Chiral 3-state clock chain, with J₁, J₂, J₃ and D₂

An infinite chain has angles φ that are multiples of 120°. The energy is the sum over i of w = J₁·2cos(φᵢ − φᵢ₋₁) + J₂·2cos(φᵢ − φᵢ₋₂) + J₃·2cos(φᵢ − φᵢ₋₃) + D₂·2cos(φᵢ − φᵢ₋₂ − 120°). Bound the least energy per site, E₀, over all sequences, for (J₁, J₂, J₃, D₂) = (8, −6, 4, −7), (−3, −3, 4, 4) and (2, 2, 2, 1).

Only the turns φᵢ − φᵢ₋₁ matter. Write each as a digit, in units of 120°. A sequence is a walk v → v′ on 9 states, the last two symbols, and w(x) is the cost of appending x. For any function u, u(v′) − u(v) telescopes, so E₀ ≥ min [w + u(v′) − u(v)] over all steps. Any cycle's mean cost is an upper bound, and the best u reaches the minimum mean cycle.

For (8, −6, 4, −7), no step is cheaper than appending 1 to 00, so E₀ ≥ −8 + 6 − 4 − 14 = −20. Let fₖ(v) = min [w + fₖ₋₁(v′)], with f₀ = 0, be the least cost of k steps from v.

v | w(0) | w(1) | w(2) | f₁ | f₂ | f₃ | f₄
00 | 19 | −20 | 1 | −20 | −25 | −45 | −62
01 | 4 | 1 | −5 | −5 | −25 | −42 | −59
02 | 25 | −5 | −20 | −20 | −37 | −54 | −74
10 | 7 | −20 | 13 | −20 | −25 | −45 | −62
11 | 4 | 13 | −17 | −17 | −37 | −54 | −71
12 | 37 | −17 | −20 | −20 | −37 | −54 | −74
20 | 7 | −8 | 1 | −8 | −19 | −36 | −53
21 | 16 | 1 | −17 | −17 | −37 | −54 | −71
22 | 25 | −17 | −8 | −17 | −34 | −54 | −71

Cutting the walk into free pieces of k steps gives E₀ ≥ min fₖ/k = −20, −37/2, −18, −37/2. Karp's algorithm finds the cycle (122), which gives E₀ ≤ −18, leaving gaps of 5.4%, 1.4%, 0, 1.4%. Gaps are relative to the full range of the energy per site, from the minimum to the maximum mean cycle, 37. Take u = min [fₖ + 18k] over k = 0 to 4. Then no excess Δ = w + u(v′) − u(v) + 18 is negative:

v | u | Δ(0) | Δ(1) | Δ(2)
00 | −2 | 37 | 0 | 19
01 | 0 | 20 | 18 | 11
02 | −2 | 45 | 14 | 0
10 | −2 | 25 | 0 | 31
11 | −1 | 21 | 31 | 0
12 | −2 | 57 | 2 | 0
20 | 0 | 23 | 10 | 17
21 | −1 | 33 | 19 | 0
22 | 0 | 43 | 0 | 10

Δ vanishes along 22 → 21 → 12 → 22, which repeats (122), so E₀ = J₂ − J₁ − J₃ = −18. No other cycle ties. A cheapest fault, …(122) 12122 (122)…, pays 2 on 12 → 21. Now vary J₂ alone. As E₀ is concave, certificates at the crossings and limits (not shown) prove the whole table.

a ground state | E₀ | range
(12) | 2J₂ − 5 | J₂ ≤ −7
(122) | J₂ − 12 | −7 ≤ J₂ ≤ −1
(2) | −14 − J₂ | J₂ ≥ −1

For (−3, −3, 4, 4), no step is cheaper than appending 0 to 10, so E₀ ≥ −6 − 6 − 4 − 4 = −20.

v | w(0) | w(1) | w(2) | f₁ | f₂ | f₃ | f₄
00 | −8 | 10 | −2 | −8 | −16 | −33 | −41
01 | 1 | −2 | 1 | −2 | −19 | −27 | −35
02 | −11 | 1 | 10 | −11 | −31 | −39 | −47
10 | −20 | 10 | 10 | −20 | −28 | −36 | −53
11 | 1 | 10 | −11 | −11 | −22 | −33 | −44
12 | 1 | −11 | 10 | −11 | −22 | −33 | −44
20 | −20 | 22 | −2 | −20 | −28 | −36 | −53
21 | 13 | −2 | −11 | −11 | −22 | −33 | −44
22 | −11 | −11 | 22 | −11 | −31 | −39 | −47

So E₀ ≥ min fₖ/k = −20, −31/2, −13, −53/4. Karp's algorithm finds the cycle (12), which gives E₀ ≤ −11, leaving gaps of 27%, 14%, 6.1%, 6.8%. Gaps are relative to the full range, 33. Take u = min [fₖ + 11k] over k = 0 to 4. Then no excess Δ = w + u(v′) − u(v) + 11 is negative:

v | u | Δ(0) | Δ(1) | Δ(2)
00 | 0 | 3 | 21 | 0
01 | 0 | 3 | 9 | 12
02 | −9 | 0 | 21 | 21
10 | −9 | 0 | 30 | 21
11 | 0 | 3 | 21 | 0
12 | 0 | 3 | 0 | 12
20 | −9 | 0 | 42 | 9
21 | 0 | 15 | 9 | 0
22 | −9 | 0 | 9 | 33

Δ vanishes along 12 → 21 → 12, which repeats (12), so E₀ = 2J₂ − J₁ − J₃ − D₂ = −11. The only other such cycle, (002), shares no state with it, so there is no residual entropy. Now vary D₂ alone.

a ground state | E₀ | range
(01) | (4D₂ − 5)/2 | D₂ ≤ −9/2
(001) | D₂ − 7 | −9/2 ≤ D₂ ≤ 0
(12) | −7 − D₂ | D₂ ≥ 0

For (2, 2, 2, 1), no step is cheaper than appending 2 to 00, so E₀ ≥ −2 − 2 − 2 − 1 = −7.

v | w(0) | w(1) | w(2) | f₁ | f₂ | f₃ | f₄
00 | 11 | −4 | −7 | −7 | −11 | −15 | −19
01 | 2 | −7 | 5 | −7 | −8 | −12 | −16
02 | −1 | 5 | −4 | −4 | −8 | −12 | −16
10 | 5 | −4 | −1 | −4 | −11 | −12 | −16
11 | 2 | −1 | −1 | −1 | −5 | −9 | −13
12 | 5 | −1 | −4 | −4 | −8 | −12 | −16
20 | 5 | 2 | −7 | −7 | −11 | −15 | −19
21 | 8 | −7 | −1 | −7 | −8 | −12 | −16
22 | −1 | −1 | 2 | −1 | −8 | −12 | −16

So E₀ ≥ min fₖ/k = −7, −11/2, −5, −19/4. Karp's algorithm finds the cycle (02), which gives E₀ ≤ −4, leaving gaps of 20%, 10%, 6.7%, 5.0%. Gaps are relative to the full range, 15. Take u = min [fₖ + 4k] over k = 0 to 4. Then no excess Δ = w + u(v′) − u(v) + 4 is negative:

v | u | Δ(0) | Δ(1) | Δ(2)
00 | −3 | 15 | 0 | 0
01 | −3 | 6 | 0 | 12
02 | 0 | 0 | 6 | 0
10 | −3 | 9 | 0 | 6
11 | 0 | 3 | 3 | 3
12 | 0 | 6 | 0 | 0
20 | −3 | 9 | 6 | 0
21 | −3 | 12 | 0 | 6
22 | 0 | 0 | 0 | 6

Δ vanishes along 02 → 20 → 02, which repeats (02), so E₀ = (J₁ − 2J₂ − 2J₃ − 2D₂)/2 = −4. Other cycles, such as (022), have no excess either. In all, 4 steps on 3 states lie on such cycles. The largest eigenvalue of their adjacency matrix is the root 1.3247 of x³ − x − 1, whose logarithm, 0.281, is the residual entropy per site. Now vary D₂ alone.

a ground state | E₀ | range
(01) | 2D₂ − 3 | D₂ ≤ −1
(011) | D₂ − 4 | −1 ≤ D₂ ≤ 0
(022) | −4 | 0 ≤ D₂ ≤ 1
(02) | −3 − D₂ | D₂ ≥ 1